The 1sσ level of FeH²⁶⁺ at R = 0.4 bohr

An electron in ℝ³ has H = −½Δ − 26/r_A − 1/r_B in atomic units, with A and B fixed 0.4 apart. In ξ = (r_A+r_B)/0.4 and η = (r_B−r_A)/0.4, 1sσ has axial angular momentum m = 0, no node in ξ and no node in η. We enclose the 1sσ eigenvalue E.

Bounds are rounded outwards (lower ones down, upper ones up). Gaps and percentages come from the printed numbers, unless stated otherwise.

At R = 0 the level is the 1s state of charge 27, at −729/2. At large R, 1sσ becomes A's n = 1 parabolic state with n₁ = 0, n₂ = 0, at −338. The multipole series −338 − 1/R estimates −340.5000, without proof.

With E = −(25/2)p², 2r_Ar_B(H−E) splits into
X = −∂(ξ²−1)∂ + p²(ξ²−1) − 10.8ξ on ξ > 1 and Y = −∂(1−η²)∂ + p²(1−η²) − 10η on |η| < 1.
Let α be X's lowest eigenvalue, and β Y's lowest. Both grow with p, and they cancel at the p of 1sσ. So any p and λ with α ≥ λ ≥ −β prove E ≥ −(25/2)p², and the reverse inequalities prove the reverse.

For a lower bound take p = 5.24 and λ = −0.4, and put ν = 10.8/2p = 135/131 and x = 10.48(ξ−1). Expand in Laguerre functions, f = e^(−x/2) Σ cₖLₖ(x). X is the diagonal 20.96(k+1/2) − ν(ν−1) − 10.8, plus D†D with D = x d/dx + x/2 − 4/131. D†D is a sum of squares that link neighbouring k. Dropping the squares that reach k ≥ 2 can only lower X + 0.4. It leaves a diagonal tail ≥ 41.9 and this form, exact in the proof and rounded here:
0.04853c₀² + 21.01c₁² + (0.03053c₀ + c₁)².
Gaussian elimination, here and below on the exact form, gives the pivots 0.0495 (c₀), 22.0 (c₁). Each negative one counts an eigenvalue under λ, and with no negative pivot, α ≥ −0.4.

On series Σ (2l+1)uₗPₗ(η) of Legendre polynomials, Y − 0.4 has the form Σ [(2l+1)(l²+l−10.4)uₗ² + 10(l+1)(uₗ−uₗ₊₁)² + 27.4576(l+1)(l+2)(uₗ−uₗ₊₂)²/(2l+3)]. Dropping the squares that reach l ≥ 8 leaves a tail ≥ 61.6 and this symmetric 8×8 band matrix:
l | diagonal | to l+1 | to l+2 | pivot
0 | 17.91 | −10 | −18.31 | 17.9
1 | 37.75 | −20 | −32.95 | 32.2
2 | 93.38 | −30 | −47.07 | 46.3
3 | 175.2 | −40 | −61.02 | 61.1
4 | 298.4 | −50 | −74.88 | 80.0
5 | 475.3 | −60 | −88.71 | 126
6 | 615.7 | −70 | – | 221
7 | 842.7 | – | – | 577
With no negative pivot, β ≥ 0.4 and E ≥ −(25/2)(5.24)² ≥ −343.3.

For an upper bound keep every square, but set the coefficients with k ≥ 2 or l ≥ 8 to zero, which can only raise α and β. At p = 5.2, λ = −0.4 and ν = 27/26, X + 0.4 gives
−0.03994c₀² + 20.76c₁² + (0.03846c₀ + c₁)² + (−0.9615c₁)²,
which is about −0.038 at (c₀, c₁) = (1, 0), so α < −0.4. Y − 0.4 gives Σ [(2l+1)(l²+l−10.4)uₗ² + 10(l+1)(uₗ−uₗ₊₁)² + 27.04(l+1)(l+2)(uₗ−uₗ₊₂)²/(2l+3)], which is about −48 at (u₀, u₁, u₂, u₃, u₄, u₅, u₆, u₇) = (33, 27, 18, 10, 5, 2, 1, 0). So β < 0.4 and E < −338.0.

Keeping N Laguerre and L Legendre terms, and tuning p, gives these bounds on E. The spreads are the distances between the two bounds on α, and on β, at the true p.
N | L | α spread | β spread | lower | upper | gap/(−E) | time
0 | 0 | – | – | −1320 | none | – | 5 ms
2 | 2 | 2×10⁻⁶ | 18 | −1121 | −192 | 273% | 7 ms
2 | 4 | 2×10⁻⁶ | 5 | −600 | −310 | 85% | 8 ms
2 | 6 | 2×10⁻⁶ | 0.5 | −356 | −338 | 5.3% | 6 ms
2 | 8 | 2×10⁻⁶ | 0.01 | −340.82 | −340.47 | 0.10% | 7 ms
2 | 10 | 2×10⁻⁶ | 0.0001 | −340.5032 | −340.5000 | 0.00094% | 9 ms
2 | 12 | 2×10⁻⁶ | 4×10⁻⁷ | −340.500279 | −340.500192 | 2.6×10⁻⁵% | 9 ms
3 | 14 | 1×10⁻⁸ | 9×10⁻¹⁰ | −340.50019946 | −340.50019894 | 1.5×10⁻⁷% | 8 ms
The first row, with no squares, solves 2p + 5.4/p − 29.16/p² = 20.8. With long cuts but one whole group of squares omitted, the bound is −852 without p²(1−η²) (150% too low), −374 without 10(1−η) (9.8% too low) and −340.538 without D†D (0.011% too low).

Uncertified, the eigenfunctions of X and Y for 1sσ have ⟨ξ⟩ = 1.096, ⟨ξ²⟩ = 1.211, ⟨η⟩ = 0.904 and ⟨η²⟩ = 0.826. So ⟨1/r_A⟩ = 5(1.096 + 0.904)/(1.211 − 0.826) = 26.0, ⟨1/r_B⟩ = 5(1.096 − 0.904)/(1.211 − 0.826) = 2.49. Their unrounded values give ⟨−½Δ⟩ = 338 and, by the virial theorem, dE/dR = 6.3.

Changing the number of η nodes from 0, cuts that reach a gap of 0.01% before rounding give:
level | ξ, η nodes | p | N | L | E
1sσ | 0, 0 | 5.2 | 2 | 10 | [−340.51, −340.50]
2pσ | 0, 1 | 2.7 | 2 | 9 | [−87.870, −87.868]
3dσ | 0, 2 | 1.8 | 3 | 8 | [−41.795, −41.791]
4fσ | 0, 3 | 1.4 | 4 | 8 | [−23.188, −23.185]
5gσ | 0, 4 | 1.1 | 5 | 9 | [−14.657, −14.656]